Two qubits with XY exchange, and one mode with anisotropic coupling

With Pauli matrices X, Y, Z and an untruncated oscillator a, in units of a's quantum,
H = 0.5(Z₁ + Z₂) − 0.5(X₁X₂ + Y₁Y₂) + a†a + [(X₁ − 0.5iY₁)a† + h.c.].
Bound the ground energy E from below, by sums of squares and by constraints on the ground state's moments.

Bounds are rounded outwards (lower ones down, upper ones up). Gaps and percentages come from the printed numbers, unless stated otherwise.

H is real and commutes with Z₁Z₂(−1)^(a†a). A Ritz state with up to 10 quanta gives E ≤ −1.9452430, which is S ≈ 0.945 below the uncoupled level at −1.000. Dropping the square A†A with A = X₁ − 0.5iY₁ + a leaves −1.25 − 0.5(Z₁ − Z₂) − 0.5(X₁X₂ + Y₁Y₂), so E ≥ −2.6643, a gap of 0.76 S.

Any other squares A†A may be dropped too, if what remains acts on the qubits alone. Letting A combine a, a† and qubit operators of the same symmetry gives −2.1813, closing 67% of that gap. Further terms in A, the best pair first, with the runners-up in brackets:
Z₁Z₂a and Z₁Z₂a†: −1.9814, 95% closed (in their place, the pair with Z₁a would reach about −1.9954 and that with Y₁Y₂a −2.0734).

Pruned and rounded, such a certificate is H = R + Σ Qᵢⱼvᵢ†vⱼ, with Q positive semidefinite and given by its lower triangle:
v = (X₁, iY₁, X₂, X₁Z₂, iY₁Z₂, Z₁X₂, a, a†, Z₁Z₂a, Z₁Z₂a†),
Q = [0.463; −0.227, 0.187; −0.011, 0.056, 0.037; 0.127, −0.082, −0.011, 0.1; −0.198, 0, −0.078, −0.181, 0.617; 0.011, −0.056, −0.035, 0.011, 0.078, 0.037; 0.419, −0.254, −0.047, 0.085, −0.003, 0.047, 0.448; −0.011, 0.073, 0.047, −0.013, −0.105, −0.047, −0.06, 0.065; −0.089, −0.002, −0.045, −0.161, 0.49, 0.045, 0.06, −0.06, 0.429; 0.013, −0.07, −0.045, 0.012, 0.102, 0.045, 0.06, −0.06, 0.06, 0.058].
Expanding reproduces H's terms with oscillators, for example:
X₁a: 0.419 − 0.011 + 0.49 + 0.102 = 1
iY₁a: 0.254 + 0.073 + 0.161 + 0.012 = 0.5
a†a: 0.448 + 0.065 + 0.429 + 0.058 = 1
X₂a: −0.047 + 0.047 = 0
iY₂a: −0.045 + 0.045 = 0
X₁Z₂a: −0.002 − 0.07 + 0.085 − 0.013 = 0
iY₁Z₂a: 0.089 + 0.013 + 0.003 − 0.105 = 0
Z₁X₂a: 0.047 − 0.047 = 0
iZ₁Y₂a: 0.045 − 0.045 = 0
a²: −0.06 + 0.06 = 0
What remains is R = −1.564 − 0.246(Z₁ − Z₂) − 0.366(X₁X₂ + Y₁Y₂) − 0.44Z₁Z₂, whose lowest eigenvalue gives E ≥ −2.006. This short version closes 92% of the first gap.

Allowing every A that is linear in the oscillator is the same as minimizing ⟨H⟩ over moments of degree 2 with all ⟨A†A⟩ ≥ 0, and gives −1.9806. An eigenstate also has ⟨[H, O]⟩ = 0, which that optimum violates. Of the most violated cases, these four gain most, with shares from unrounded bounds:
[H, X₁a] = −1 − 0.5Z₁ − X₁a + iY₁a + iZ₁Y₂a + Z₁a² − Z₁a†a has the mean 0.17. Imposed alone, it closes 29% of what is left.
[H, X₂a] = −X₁X₂ + 0.5iY₁X₂ − X₂a + iY₂a + iY₁Z₂a has the mean 0.082. Imposed alone, it closes 26% of what is left.
[H, X₁Z₂a] = −Z₂ − 0.5Z₁Z₂ + iY₂a − X₁Z₂a + iY₁Z₂a + Z₁Z₂a² − Z₁Z₂a†a has the mean −0.15. Imposed alone, it closes 25% of what is left.
[H, iY₁Z₂a] = −0.5Z₂ − Z₁Z₂ + X₂a + X₁Z₂a − iY₁Z₂a − 2(Z₁Z₂a² + Z₁Z₂a†a) has the mean 0.17. Imposed alone, it closes 3.7% of what is left.
A ground state has ⟨O†[H, O]⟩ ≥ 0 as well, since O cannot lower its energy. One case limits the fourth moment:
O = a²: ⟨2X₁a†²a − iY₁a†²a + 2a†²a²⟩ ≤ 0.

In the table O runs over the products whose commutator fits the degree, and ⟨Oᵢ†[H, Oⱼ]⟩ is a positive matrix.
constraints | moments | lower bound | gap/S | time
degree 2: squares | 27 | −1.9806 | 0.037 | 10 ms
and [H, O] | 27 | −1.9621 | 0.018 | 20 ms
and O†[H, O] | 27 | −1.9543 | 0.0096 | 40 ms
degree 4: squares alone | 65 | −1.9806 | 0.037 | 50 ms
and O†[H, O] for O = a² | 65 | −1.9477 | 0.0026 | 30 ms
and [H, O] | 65 | −1.9464 | 0.0012 | 40 ms
and O†[H, O] | 65 | −1.9452457* | 2.9e-6 | 0.1 s
*Proved, but the solver was too inaccurate to tell whether these constraints give more.
Squares of degree 4 alone gain nothing, as their quartic terms cannot cancel. The solver's residuals are bounded with the ground state's ‖aᵏψ‖ ≤ 1.5ᵏ, which follows from taking those powers for O. Maximizing ⟨H⟩ under the last row's constraints gives E ≤ −1.9452397 with no trial state.

With ⟨H⟩ held below the Ritz bound, the sixth row encloses these moments of the equal mixture of ground states:
moment | first row's optimum (uncertified) | proved
⟨Z₁⟩ | −0.015 | [−0.035, −0.032]
⟨Z₂⟩ | −0.684 | [−0.680, −0.677]
⟨X₁X₂⟩ | 0.676 | [0.670, 0.672]
⟨Y₁Y₂⟩ | 0.358 | [0.369, 0.374]
⟨X₁a⟩ | −0.845 | [−0.764, −0.760]
⟨iY₁a⟩ | −0.203 | [−0.196, −0.192]
⟨a²⟩ | 0.744 | [0.662, 0.668]
⟨a†a⟩ | 0.780 | [0.648, 0.654]